A one-dimensional cluster A₄B₂ with contact forces

The real line holds four bosons A of mass 9 and two bosons B of mass 4. H = Σpᵢ²/2mᵢ + Σgᵢⱼδ(xᵢ − xⱼ) over 15 pairs (ħ = 1), where g(AA) = −1, g(AB) = −2 and g(BB) = −2. Is A₄B₂ stable, and where is the bottom E of its spectrum?

Decimal bounds, including those on the margin of stability, are rounded outwards (lower ones down, upper ones up). Percentages come from the printed bounds.

A pair of reduced mass μ has the cusp exp(−κ|x|), with κ = −μg: κ(AA) = 1 × 9/2 = 9/2, κ(AB) = 2 × 36/13 = 72/13 and κ(BB) = 2 × 2 = 4. So A₂ is bound at −½ × 9/2 × 1 = −9/4, AB is bound at −½ × 72/13 × 2 = −72/13 and B₂ is bound at −½ × 4 × 2 = −4.

Hall–Post: the internal kinetic energy is the sum of the pairs' relative ones with weights (mᵢ + mⱼ)/44, and each weight divides that pair's energy. That gives E ≥ −6 × (9/4)/(9/22) − 8 × (72/13)/(13/44) − 4/(2/11) = −34639/169 ≥ −204.9645.

Barta: E is at least the least Hψ/ψ of any positive ψ. The product ψ of the 15 cusps cancels every δ, and decays in each gap at the rate a = Σκ of the pairs spanning it. With vᵢ = −∂ᵢ ln ψ/mᵢ, the nine orderings up to reflection have
ordering | a | v | Hψ/ψ = −Σ½mv² | probability, rounded to sum to 1
AAAABB | 639/26, 522/13, 1215/26, 576/13, 340/13 | −71/26, −45/26, −19/26, 7/26, 59/13, 85/13 | −59645/338 | 0.1141
AAABAB | 639/26, 522/13, 1215/26, 1031/26, 340/13 | −71/26, −45/26, −19/26, 23/13, 3/2, 85/13 | −51149/338 | 0.1275
AAABBA | 639/26, 522/13, 1215/26, 1031/26, 639/26 | −71/26, −45/26, −19/26, 23/13, 49/13, 71/26 | −39773/338 | 0.1356
AABAAB | 639/26, 522/13, 574/13, 1031/26, 340/13 | −71/26, −45/26, −1, 1/2, 3/2, 85/13 | −49277/338 | 0.1349
AABABA | 639/26, 522/13, 574/13, 1031/26, 639/26 | −71/26, −45/26, −1, 1/2, 49/13, 71/26 | −37901/338 | 0.1435
AABBAA | 639/26, 522/13, 574/13, 522/13, 639/26 | −71/26, −45/26, −1, 1, 45/26, 71/26 | −33149/338 | 0.0709
ABAAAB | 639/26, 1031/26, 574/13, 1031/26, 340/13 | −71/26, −49/13, −1/2, 1/2, 3/2, 85/13 | −54029/338 | 0.1366
ABAABA | 639/26, 1031/26, 574/13, 1031/26, 639/26 | −71/26, −49/13, −1/2, 1/2, 49/13, 71/26 | −3281/26 | 0.0727
BAAAAB | 340/13, 1031/26, 574/13, 1031/26, 340/13 | −85/13, −3/2, −1/2, 1/2, 3/2, 85/13 | −65405/338 | 0.0642
The least value, in BAAAAB, proves E ≥ −65405/338 ≥ −193.5060. The probabilities go as 1/Πa, halved for AABBAA, ABAABA and BAAAAB with no separate mirror image, and averaging with their unrounded values gives E ≤ −141.5256.

The v need not be a gradient. Squaring ∂ᵢ + mᵢvᵢ proves E ≥ −max Σ½mv² whenever the separation speeds of two neighbours, before and after their exchange, add up to at least −2g: 2 for AA, 4 for AB and 4 for BB. The optimum rounds to this, with v reversed and negated in mirror images.
ordering | v | Σ½mv²
AAAABB | −2.59, −1.59, −0.59, 0.41, 3.92, 5.92 | 144.7114
AAABAB | −2.78, −1.78, −0.78, 1.53, 2.02, 5.93 | 145.1468
AAABBA | −2.92, −1.92, −0.92, 1.48, 3.48, 3.57 | 144.72005
AABAAB | −2.96, −1.96, −0.83, 0.86, 1.86, 5.83 | 144.9664
AABABA | −3.12, −2.12, −0.93, 0.67, 3.42, 3.45 | 144.7335
AABBAA | −3.25, −2.25, −1, 1, 2.25, 3.25 | 144.625
ABAAAB | −3.16, −3.19, −0.32, 0.68, 1.68, 5.67 | 144.8276
ABAABA | −3.32, −3.31, −0.5, 0.5, 3.31, 3.32 | 145.276
BAAAAB | −5.53, −1.5, −0.5, 0.5, 1.5, 5.53 | 144.8236
In ABAAAB, for instance, AB has −0.03 + 4.03 = 4 with BAAAAB, BA has 2.87 + 1.13 = 4 with AABAAB, AA has 2 × 1 = 2 and AB has 3.99 + 0.01 = 4 with ABAABA. Hence E ≥ −145.276.

For an upper bound, let the rate in a gap depend freely on the two groups that it separates: a = 27.1 for A–A₃B₂, 23.7 for B–A₄B, 42.9 for A₂–A₂B₂, 40.5 for AB–A₃B, 40.7 for B₂–A₄, 47.4 for A₃–AB₂ and 46.2 for A₂B–A₂B.
ordering | probability, rounded to sum to 1 | v | Σ½mv² | contacts Σga
AAAABB | 0.1345 | −271/90, −79/45, −0.5, 67/90, 4.25, 5.925 | 164.6 | −27.1 − 42.9 − 47.4 − 81.4 − 47.4 = −246.2
AAABAB | 0.1351 | −271/90, −79/45, −0.5, 1.725, 28/15, 5.925 | 147.6 | −27.1 − 42.9 − 94.8 − 81 − 47.4 = −293.2
AAABBA | 0.1182 | −271/90, −79/45, −0.5, 1.725, 3.35, 271/90 | 125.0 | −27.1 − 42.9 − 94.8 − 81 − 54.2 = −300
AABAAB | 0.1386 | −271/90, −79/45, −0.825, 19/30, 28/15, 5.925 | 143.7 | −27.1 − 85.8 − 92.4 − 40.5 − 47.4 = −293.2
AABABA | 0.1213 | −271/90, −79/45, −0.825, 19/30, 3.35, 271/90 | 121.1 | −27.1 − 85.8 − 92.4 − 81 − 54.2 = −340.5
AABBAA | 0.0572 | −271/90, −79/45, −0.825, 0.825, 79/45, 271/90 | 112.1 | −27.1 − 85.8 − 92.4 − 85.8 − 27.1 = −318.2
ABAAAB | 0.1469 | −271/90, −3.35, −19/30, 19/30, 28/15, 5.925 | 152.7 | −54.2 − 81 − 46.2 − 40.5 − 47.4 = −269.3
ABAABA | 0.0642 | −271/90, −3.35, −19/30, 19/30, 3.35, 271/90 | 130.1 | −54.2 − 81 − 46.2 − 81 − 54.2 = −316.6
BAAAAB | 0.0840 | −5.925, −28/15, −19/30, 19/30, 28/15, 5.925 | 175.4 | −47.4 − 40.5 − 46.2 − 40.5 − 47.4 = −222
The unrounded entries give E ≤ −143.4621, and sums of 3, 8 and 24 such functions, which lack in–out correlation between identical particles, give −143.5382, −143.6979 and −143.7725 (1.5 s).

Against E ≤ −143.7725, relative gaps are 43% for Hall–Post, 35% for Barta and 0.76% for the unrounded v, whose bound is −144.8695 (30 ms). Uncertified, the optimum's multipliers (and the trial state) give probability 0.153 (0.150) to ABAAAB, 0.142 (0.139) to AABAAB and 0.150 (0.137) to AAAABB, the trial state's three likeliest orderings, while ⟨δ⟩ is 12.27 (12.55) for AA, 12.14 (11.93) for AB and 10.91 (10.71) for BB.

The same bound on the fragments gives thresholds of at least −88.4763 for A + A₃B₂, at least −71.4440 for B + A₄B, at least −49.8560 for A₂ + A₂B₂, at least −44.6490 for AB + A₃B, at least −35.7592 for A₂B + A₂B, at least −29.1074 for A₃ + AB₂ and −53/2 for B₂ + A₄. So A₄B₂ is stable, by at least 55.2962, or about 38% of |E|.